Testing the textbook uncertainty estimate for a three-term power-law potential in three dimensions

(a) A particle in three dimensions has H = −∇² + V with V = r⁴/2 + 9r² − 4/r (ħ²/2m = 1). E₀ is its lowest energy with angular momentum ℓ = 1. The kinetic energy here is at least (25/4)/⟨r²⟩. Let C be the minimum over s > 0 of F = 25/(4s²) + V(s). Prove or refute the claim E₀ ≥ C.
(b) As in (a), with V = r⁴/2 + 9r² − 6/r.
(c) As in (a), with V = r⁴/2 + 9r² − 16/r.

Bounds, including those on C, are rounded outwards (lower ones down, upper ones up). Gaps and percentages come from the rounded numbers as printed.

(a) Writing ψ = rYf(r), with Y a spherical harmonic, makes f a radial function in 5 dimensions, with ∇²f = f″ + 4f′/r and weight r⁴.

Jensen's inequality would settle it if V were convex in r², but −4/r is concave in it. Here F = s⁴/2 + 9s² − 4/s + 25/(4s²), and
  s²(F − 53/5) = s⁶/2 + 9s⁴ − 53s²/5 − 4s + 25/4 = (s − 5/6)²(s⁴/2 + 432s³/625 + 1224s²/125 + 396s/25 + 9) + 533s⁵/3750 + 23s⁴/1800 ≥ 0
while F(4/5) = 128/625 + 144/25 − 5 + 625/64 < 10.731. So C is at most that, and at least 53/5 = 10.6.

The state f = e^(−a²r²/2) has ⟨rⁿ⁺²⟩/⟨rⁿ⟩ = (n + 5)/(2a²) and ⟨r⟩ = 8/(3√π·a), and kinetic energy 5a²/2. So ⟨H⟩ = 5a²/2 + 35/(8a⁴) + 45/(2a²) − 16a/(3√π), which has a minimum near a = 1.95, and a = 2 gives E₀ ≤ 10 + 35/128 + 45/8 − 32/(3√π) < 9.881. That is less than C, so the claim is false.

A valid lower bound. For real W(r), integrating ‖f′ + Wf‖² by parts gives H = A†A + U, with A = d/dr + W and U = V + div W − W², where div W = W′ + 4W/r (it is enough to treat f that vanish near r = 0). As A†A ≥ 0, E₀ ≥ inf U, and a number lies under U if the difference can be written with no negative term. With W = br + a/r, U = r⁴/2 + (9 − b²)r² + 5b − 2ab − 4/r + (3a − a²)/r², and inf U is largest near a = 0.335 and b = 3.36. For W = 67r/20 + 13/(40r),
  div W = 67/4 + 39/(40r²) and W² = 4489r²/400 + 871/400 + 169/(1600r²)
  U = r⁴/2 − 889r²/400 + 5829/400 − 4/r + 1391/(1600r²)
  r²(U − 19/2) = r⁶/2 − 889r⁴/400 + 2029r²/400 − 4r + 1391/1600 = (r − 1/2)²[r(r − 4/3)²(r/2 + 11/6) + (861/400)(r − 5/4)² + 3229r/21600 + 4227/52480] + (121/1025)(r − 47/176)² ≥ 0
so E₀ ≥ 19/2 = 9.5.

So 9.500 ≤ E₀ ≤ 9.881, a gap of 4.0% of the kinetic energy (9.55). Numerically (uncertified) E₀ ≈ 9.8036. On the same scale the lower bound misses it by 3.2%, and the upper by 0.81%. C ≈ 10.6905 lies above the numerical E₀ by 9.3% of that scale.

(b) Jensen's inequality would settle it if V were convex in r², but −6/r is concave in it. Here F = s⁴/2 + 9s² − 6/s + 25/(4s²), and
  s²(F − 65/8) = s⁶/2 + 9s⁴ − 65s²/8 − 6s + 25/4 = (s − 4/5)²(s⁴/2 + 625s³/1024 + 9875s²/1024 + 1925s/128 + 625/64) + 971s⁵/5120 + 333s⁴/25600 ≥ 0
while F(3/4) = 81/512 + 81/16 − 8 + 100/9 = 38393/4608 < 8.332. So C is at most that, and at least 65/8 = 8.125.

The state f = e^(−a²r²/2) has ⟨rⁿ⁺²⟩/⟨rⁿ⟩ = (n + 5)/(2a²) and ⟨r⟩ = 8/(3√π·a), and kinetic energy 5a²/2. So ⟨H⟩ = 5a²/2 + 35/(8a⁴) + 45/(2a²) − 8a/√π, which has a minimum near a = 2.05, and a = 2 gives E₀ ≤ 10 + 35/128 + 45/8 − 16/√π = 2035/128 − 16/√π < 6.872. That is less than C, so the claim is false.

A valid lower bound. With W = kr² + br + a, U = (1/2 − k²)r⁴ − 2bkr³ + (−2ak − b² + 9)r² + (6k − 2ab)r + 5b − a² + (4a − 6)/r, and inf U is largest near a = 1.50, b = 1.96 and k = 0.460. For W = 9r²/20 + 79r/40 + 3/2,
  div W = 27r/10 + 79/8 + 6/r and W² = 81r⁴/400 + 711r³/400 + 8401r²/1600 + 237r/40 + 9/4
  U = 119r⁴/400 − 711r³/400 + 5999r²/1600 − 129r/40 + 61/8
  U − 359/54 = (r − 5/6)²[(119/400)(r − 769/357)² + 2251/85680] + 41r/4320 ≥ 0
so E₀ ≥ 359/54 > 6.648.

So 6.648 ≤ E₀ ≤ 6.872, a gap of 2.1% of the kinetic energy (10.7). Numerically (uncertified) E₀ ≈ 6.7135. On the same scale the lower bound misses it by 0.61%, and the upper by 1.5%. C ≈ 8.2296 lies above the numerical E₀ by 14% of that scale.

(c) Jensen's inequality would settle it if V were convex in r², but −16/r is concave in it. Here F = s⁴/2 + 9s² − 16/s + 25/(4s²), and
  s²(F + 37/6) = s⁶/2 + 9s⁴ + 37s²/6 − 16s + 25/4 = s(s − 2/3)²(s³/2 + 2s²/3 + 29s/3 + 340/27) + (3023/162)(s − 5248/9069)² + 11167/8815068 ≥ 0
while F(2/3) = 8/81 + 4 − 24 + 225/16 = −7567/1296 < −5.83. So C is at most that, and at least −37/6 > −6.17.

The state f = e^(−ar) has ⟨rⁿ⁺¹⟩/⟨rⁿ⟩ = (n + 5)/(2a), and kinetic energy a². So ⟨H⟩ = a² + 105/(2a⁴) + 135/(2a²) − 8a, which has a minimum near a = 4.70, and a = 5 gives E₀ ≤ 25 + 21/250 + 27/10 − 40 = −1527/125 < −12.21. That is less than C, so the claim is false.

A valid lower bound. With W = kr² + br + a, U = (1/2 − k²)r⁴ − 2bkr³ + (−2ak − b² + 9)r² + (6k − 2ab)r + 5b − a² + (4a − 16)/r, and inf U is largest near a = 4.00, b = 0.808 and k = 0.636. For W = 5r²/8 + 33r/40 + 4,
  div W = 15r/4 + 33/8 + 16/r and W² = 25r⁴/64 + 33r³/32 + 9089r²/1600 + 33r/5 + 16
  U = 7r⁴/64 − 33r³/32 + 5311r²/1600 − 57r/20 − 95/8
  U + 1261/100 = (7/64)(r² − 33r/7 + 12/5)² + (75/224)(r − 14/25)² + 23r²/800 ≥ 0
so E₀ ≥ −1261/100 = −12.61.

So −12.61 ≤ E₀ ≤ −12.21, a gap of 1.9% of the kinetic energy (21.6). Numerically (uncertified) E₀ ≈ −12.516. On the same scale the lower bound misses it by 0.44%, and the upper by 1.4%. C ≈ −6.016 lies above the numerical E₀ by 30% of that scale.